28 particles with the Gaussian core exp(−4r²) in a periodic 3D cell

28 identical classical particles lie in a periodic cell of volume 28, which is a right prism over a 60° rhombus, with c/a = √(8/3). They and their images interact by v(r) = exp(−4r²). Enclose e₀, the least value of the energy per particle e.

Bounds are rounded outwards (lower ones down, upper ones up). Gaps come from the printed bounds.

The edges are 2.705, 2.705, 4.418, and the wave exp(2πik·x) with indices (n₁ n₂ n₃) has k² = q/175.647, where q = 32n₁² + 32n₂² + 9n₃² − 32n₁n₂. Take Ewald's split v = s + w with s = v and w = 0, as this Gaussian is narrow, and let a hat denote the Fourier transform. Then e = b + ½ Σ s(r) + ½ Σ m ŵ(k). The first sum is over a particle's partners and images, averaged over particles, and the second over k ≠ 0, with m = |Σ exp(2πik·x)|²/784. The constant is b = [ŵ(0) − w(0)]/2 = 0. Both sums are nonnegative, so e₀ ≥ 0.

A Bravais lattice fits if its reciprocal basis has integer indices with determinant ±28. The best found are:
basis | q | first three r (partners) | ½ Σ s | e, at most
(1 0 4) (2 −1 0) (3 2 0) | 176, 224, 224 | 1.035 (2), 1.07 (2), 1.104 (2) | 0.04274 | 0.0428
(1 2 3) (2 0 −3) (1 −2 1) | 177, 209, 233 | 0.993 (2), 1.087 (2), 1.117 (2) | 0.04422 | 0.0443
(1 0 4) (0 2 3) (2 2 −3) | 176, 209, 209 | 1.003 (4), 1.186 (2), 1.211 (4) | 0.04711 | 0.0472
(1 0 4) (1 −1 −3) (2 3 1) | 176, 177, 233 | 0.945 (2), 1.074 (2), 1.114 (2) | 0.05082 | 0.0509
The best of 304 numerical descents is lower by 0.0011. A particle's nearest partners average 0.57 at 1.04, 0.86 at 1.06, 0.86 at 1.07–1.08, 3.14 at 1.10–1.11, 4.86 at 1.13–1.14 and 1.14 at 1.16, and its verified energy gives e₀ ≤ 0.0417.

Following Delsarte and Yudin, move a function g(x) = Σ g_k cos(2πk·x)/28 from the first sum to the second. Both stay nonnegative if g lies below s summed over images and g_k ≥ −ŵ(k), and the bound rises by [g₀ − g(0)]/2. Linear programs find g, and Taylor bounds on boxes prove the inequality. Gaps are relative to the 0.0417 between b and the upper bound. The relaxed (dual) optimum can give an unused wave an impossible m ≤ −0.002, and the first with k² < 5.5 is named.
q up to | waves | lower bound | gap | violated | seconds
41 | 22 | 0.0045 | 89% | m(1 1 2) = −0.27 | 0.3
128 | 72 | 0.0306 | 27% | m(2 1 2) = −0.17 | 0.4
209 | 146 | 0.0364 | 13% | m(3 2 0) = −0.048 | 0.7
425 | 450 | 0.0376 | 9.8% | m(3 2 5) = −0.088 | 2.8
644 | 832 | 0.0380 | 8.9% | m(4 4 4) = −0.0090 | 10
857 | 1272 | 0.0380 | 8.9% | m(3 3 8) = −0.11 | 15
So 0.0380 ≤ e₀ ≤ 0.0417.

Some waves of the best certificate, with m averaged over those related by symmetry (uncertified; 0 means zero within the solvers' tolerance):
indices | number | q | k | g_k | m, relaxed | m, trial
(0 0 1) | 2 | 9 | 0.226 | 0.194 | 0 | 0
(1 1 0) | 6 | 32 | 0.427 | 0.123 | 0 | 0.00046
(0 0 2) | 2 | 36 | 0.453 | 0.111 | 0 | 0
(2 1 1) | 12 | 105 | 0.773 | 0.0170 | 0 | 0
(1 1 3) | 12 | 113 | 0.802 | 0.0139 | 0 | 0
(2 2 0) | 6 | 128 | 0.854 | 0.00781 | 0 | 0.0075
(2 1 2) | 12 | 132 | 0.867 | 0.00620 | 0 | 0
(2 2 1) | 12 | 137 | 0.883 | 0.00562 | 0 | 0
(0 0 4) | 2 | 144 | 0.905 | 0.00595 | 0 | 0.020
(2 2 2) | 12 | 164 | 0.966 | 0.0017 | 0 | 0
(1 1 4) | 12 | 176 | 1.001 | 0 | 0.023 | 0.13
(2 1 3) | 12 | 177 | 1.004 | 0 | 0.057 | 0
(2 2 3) | 12 | 209 | 1.091 | 0 | 0.16 | 0
(3 2 0) | 12 | 224 | 1.129 | 0 | 0.031 | 0.48
(0 0 5) | 2 | 225 | 1.132 | 0 | 0.048 | 0
(3 2 1) | 24 | 233 | 1.152 | 0 | 0.17 | 0
(2 1 4) | 12 | 240 | 1.169 | 0 | 0.21 | 0.21
(1 1 5) | 12 | 257 | 1.210 | 0 | 0.12 | 0
(3 2 2) | 24 | 260 | 1.217 | 0 | 0.085 | 0
(2 2 4) | 12 | 272 | 1.244 | 0.00047 | 0 | 0.22
Over all waves, and from unrounded values, the trial's ½ Σ (ŵ + g_k) m is 47% of the gap, with 17% from (2 2 4), and its pairs' s − g is the rest.

The infinite fcc crystal has e = 0.0390. That lies within the enclosure, so no frustration is proved.